Cutting an octagonal prism into fragments: lower bounds in the Hubbard model

The 16 sites have one orbital each, and the 24 bonds are 1–2–…–8, 9–10–…–16, 1–8, 1–9, 2–10, 3–11, 4–12, 5–13, 6–14, 7–15, 8–16 and 9–16. The Hamiltonian is H = −t Σ hᵢⱼ + U Σ nᵢ↑nᵢ↓, where hᵢⱼ = Σσ (c†ᵢσ cⱼσ + h.c.) hops along a bond. Here t = 1 and U = 6, so energies are in units of t.

We bound E₀, the lowest energy of this finite lattice model with 10 electrons, using interacting pieces of at most six sites.

Bounds are rounded outwards (lower ones down, upper ones up), unless marked “about”. Gaps and percentages come from the printed numbers.

From above, the best determinant found, which breaks spin symmetry with |n↑ − n↓| up to 0.53, gives −12.323 and a matrix-product state of bond dimension 200 gives E₀ ≤ −14.852, with a hopping energy of −17.1. For a lower bound, put xᵢ = nᵢ − 1 and qᵢ = xᵢ²/2. Since Σxᵢ = −6, the on-site terms equal 6Σqᵢ − 18, and any multiple μ(Σxᵢ + 6) can be subtracted. If H is cut into pieces, E₀ is at least the sum of their lowest eigenvalues, each taken over all electron numbers N and spins S (Anderson's bound).

Start with the connected triples. Each term is shared equally among those of the 48 pieces that contain it. Here μ = −4.8, which leaves a constant of 10.8. Like pieces share a row.

piece | how many | N, S | energy ≥
−0.25(h₁₂ + h₂₃) + (2/3)(q₁ + q₂ + q₃) + (8/15)(x₁ + x₂ + x₃) | 48 | 1, 1/2 | −0.754

So E₀ ≥ 10.8 − 48×0.754 = −25.392. The pieces' ground states disagree: ⟨q₁⟩ is 0.250 in {1, 2, 8} but 0.375 in {1, 9, 16} (the symmetry-averaged trial state has 0.211). Moving a little of a term to the piece where it contributes the higher energy raises the sum.

The next table tunes the shares, then adds a free-electron piece that spans the whole graph (its minimum is −Σ|one-electron levels|), and then lets overlapping pieces trade terms Sᵢ·Sⱼ, xᵢxⱼ and longer hops that cancel in the sum. Each entry has its own tuned μ.

pieces | how many | sites in each | equal | tuned | free piece | trades | gap/hopping energy | seconds
bonds | 24 | 2 | −25.42 | −25.42 | −19.60 | −19.60 | 28% | 0.2
stars (a site and its neighbours) | 16 | 4 | −21.32 | −20.05 | −18.77 | −17.88 | 18% | 0.3
connected triples | 48 | 3 | −24.86 | −23.95 | −19.45 | −19.23 | 26% | 0.3
squares | 8 | 4 | −20.22 | −20.22 | −18.48 | −18.02 | 19% | 0.2
connected sets of four | 88 | 4 | −22.10 | −19.51 | −18.44 | −17.74 | 17% | 1.9
fused squares (joined in pairs where they share a bond) | 8 | 6 | −17.09 | −16.70 | −16.70 | −16.61 | 10% | 2.4
bonds with all their neighbours | 24 | 6 | −17.87 | −16.70 | −16.70 | −16.55 | 9.9% | 11

For the bonds with all their neighbours, the three steps remove 39%, 0% and 5% of the equal shares' gap. Without the free piece, the tuned bonds, stars, connected triples and squares do worse than simply dropping U, which gives about −19.66.

Here is a whole certificate on the fused squares, with the shares from the column “tuned” rounded. Here μ = −3.1, which leaves a constant of 0.6. Copies are images under the symmetries of H. A piece's slack is its mean in the symmetry-averaged trial state less its bound.

piece | copies | N, S | energy ≥ | slack
−0.5(h₁₂ + h₂₃ + h₉,₁₀ + h₁₀,₁₁) − 0.2(h₁₉ + h₃,₁₁) − 0.6h₂,₁₀ + 1.2(q₁ + q₃ + q₉ + q₁₁) + 3.6(q₂ + q₁₀) + 0.7(x₁ + x₃ + x₉ + x₁₁) + 1.7(x₂ + x₁₀) | 8 | 3, 1/2 | −2.174 | 0.242

So E₀ ≥ 0.6 − 8×2.174 = −16.792. The best entry in the table of all the cuts gives −16.55 ≤ E₀ ≤ −14.852.